First hole band in a continuum model of twisted bilayer MoTe₂ at 3.7°, with a 10 meV bias

Take a moiré period of 5.5 nm and a mass of 0.6 mₑ, rounded so that a wave p = (h, j), in reciprocal vectors 60° apart, costs 110|p|² = 110(h² + hj + j²) meV. Summing over g = (1, 0), (−1, 1), (0, −1), and with illustrative couplings, one valley's holes see −10 Σ cos(g·r + 90°) + 5 in layer 1 and −10 Σ cos(g·r − 90°) − 5 in layer 2. Tunnelling out of layer 2 multiplies by −13 Σ exp(iq·r), over q = (−1/3, −1/3), (2/3, −1/3), (−1/3, 2/3). Bloch vector k has p = k + G + K in layer 1 and k + G − K in layer 2, with K = (1/3, 1/3). G is any reciprocal vector. With bands E₁(k) ≤ E₂(k) ≤ …, bound the first one's width W and the gap Δ = min E₂ − max E₁, and test whether the band is topological.

Bounds not marked as approximate are rounded outwards (lower ones down, upper ones up), scaled squared distances up and margins down. Percentages and bounds on W and Δ come from the printed numbers.

The potential is at least −31 and the tunnelling at most 39 in norm, so H ≥ 110|p|² − 70. Using that on the waves beyond a cutoff, in the Schur complement, gives a lower matrix to set against Ritz's. At Γ and ±K, combine each wave with its turns by 120°, which takes (1, 0) to (−1, 1), and by 240°, weighted by 1, ωᵐ and ω²ᵐ, with ω = exp(2πi/3). H conserves this rotation index m, and the waves with |p|² ≤ 1/3 give these small matrices:

k | m | layer: diagonal entry | size of coupling | lowest level ≤ | with more waves
Γ | 0 | 1: 110/3 + 5 − 10 cos 90° = 125/3; 2: 110/3 − 5 − 10 cos 90° = 95/3 | 26 | 10.2 | [8.8, 8.9]
Γ | 1 | 1: 110/3 + 5 − 10 cos 210° ≈ 50.327; 2: 110/3 − 5 − 10 cos 210° ≈ 40.327 | 13 | 31.4 | [27.3, 27.4]
Γ | 2 | 1: 110/3 + 5 − 10 cos 330° ≈ 33.01; 2: 110/3 − 5 − 10 cos 330° ≈ 23.01 | 13 | 14.1 | [13.6, 13.7]
K | 0 | 1: 110/3 + 5 − 10 cos 90° = 125/3; 2: −5 | 13√3 | −14.0 | [−15.5, −15.4]
K | 1 | 1: 110/3 + 5 − 10 cos 330° ≈ 33.01 | – | 33.1 | [28.2, 28.3]
K | 2 | 1: 110/3 + 5 − 10 cos 210° ≈ 50.33 | – | 50.4 | [42.9, 43.0]
−K | 0 | 1: 5; 2: 110/3 − 5 − 10 cos 90° = 95/3 | 13√3 | −7.8 | [−9.4, −9.3]
−K | 1 | 2: 110/3 − 5 − 10 cos 330° ≈ 23.01 | – | 23.1 | [18.9, 19.0]
−K | 2 | 2: 110/3 − 5 − 10 cos 210° ≈ 40.33 | – | 40.4 | [34.5, 34.6]

In the whole zone |k| ≤ 1/√3, and one lower matrix serves for all levels below 30 if the omitted waves lie higher:

waves | omitted waves at least | upper − lower for E₁ and E₂ at the corners
24 | 110(√(13/3) − 1/√3)² − 70 ≈ 179 | up to about 0.13
42 | 110(√(19/3) − 1/√3)² − 70 ≈ 344 | up to about 0.00088

The rotations and a mirror with complex conjugation leave 1/6 of the zone, a triangle with corners Γ = (0, 0), K′ = (2/3, −1/3) and K = (1/3, 1/3) (K′ is equivalent to −K). Cut it into cells, and let μ ≤ E₁ be the lower matrix's least eigenvalue. For any point c, μ − 110|k − c|² is concave in k, so its least value at the corners bounds the whole cell. With rounded entries, four triangles give E₁ ≥ −18.2:

corners | μ there | c | 110 × squared distance to c | least difference
Γ, (1/3, −1/6), (1/6, 1/6) | 8.8, −4.3, −8.3 | (0.21, 0.07) | 7.1, 4.7, 0.8 | −9.1
(1/6, 1/6), (1/3, −1/6), K | −8.3, −4.3, −15.5 | (0.33, 0.19) | 3.5, 13.9, 2.4 | −18.2
(1/3, −1/6), (1/2, 0), K | −4.3, −10.4, −15.5 | (0.33, 0.19) | 13.9, 3.6, 2.4 | −18.2
(1/3, −1/6), K′, (1/2, 0) | −4.3, −9.4, −10.4 | (0.57, −0.15) | 6.7, 2.8, 1.9 | −12.3

From above, freeze each cell's lowest state at its centre. Its energy is convex in k, so the corners prove E₁ ≤ 12.2:

corners | frozen state's energy there
Γ, (1/6, −1/12), (1/6, 1/6) | 12.2, 5.4, −5.5
(1/6, −1/12), (1/3, −1/6), (1/6, 1/6) | 4.0, −0.7, −2.9
(1/6, 1/6), (1/3, −1/6), K | −7.7, 5.9, −13.1
(1/3, −1/6), K′, K | −0.7, 0.5, −1.6

E₂ is bounded from below like E₁, after adding to the lower matrix a large multiple of the projector on the centre's lowest state, which has rank one. Conversely, E₁ ≤ −15.479 at K, E₁ ≥ 8.801 at Γ and E₂ ≤ 12.544 at (17/32, −1/16), found by the bisection below, so Δ ≤ 3.743 and W ≥ 24.280. The slack is the distance to that, as a share of it. Now bisect the worst cell repeatedly, each half keeping its parent's bound if that is better. Here the corner values and distances aren't rounded.

triangles, at most | min E₁ ≥ | max E₁ ≤ | min E₂ ≥ | W ≤ | slack | time
4 | −17.9 | 12.2 | 6.8 | 30.1 | 24% | 0.1 s
16 | −15.486 | 8.806 | 11.878 | 24.292 | 0.049% | 0.6 s
64 | −15.486 | 8.806 | 12.540 | 24.292 | 0.049% | 1.2 s

So 24.280 ≤ W ≤ 24.292 and 3.734 ≤ Δ ≤ 3.743 meV. The band is isolated, with Δ/W ≥ 0.15, and has m = 0, 0 and 0 at Γ, K and −K. Up to sign, their sum is the Chern number modulo 3, so that is a multiple of 3, perhaps zero.

As the bias (half of which is added to layer 1, and half taken from the last layer) varies from its 10 meV, these are the lowest state's m and the least margin by which it lies below the next:

bias | Γ | K | −K
0 | 0, by 5.3 | 0, by 35 | 0, by 35
5 | 0, by 5.2 | 0, by 39 | 0, by 31
15 | 0, by 4.1 | 0, by 47 | 0, by 24
40 | 0, by 0.52 | 0, by 68 | 0, by 10
80 | 2, by 3.1 | 0, by 95 | 0, by 0.22

So bands 1 and 2 touch at Γ between 40 and 80.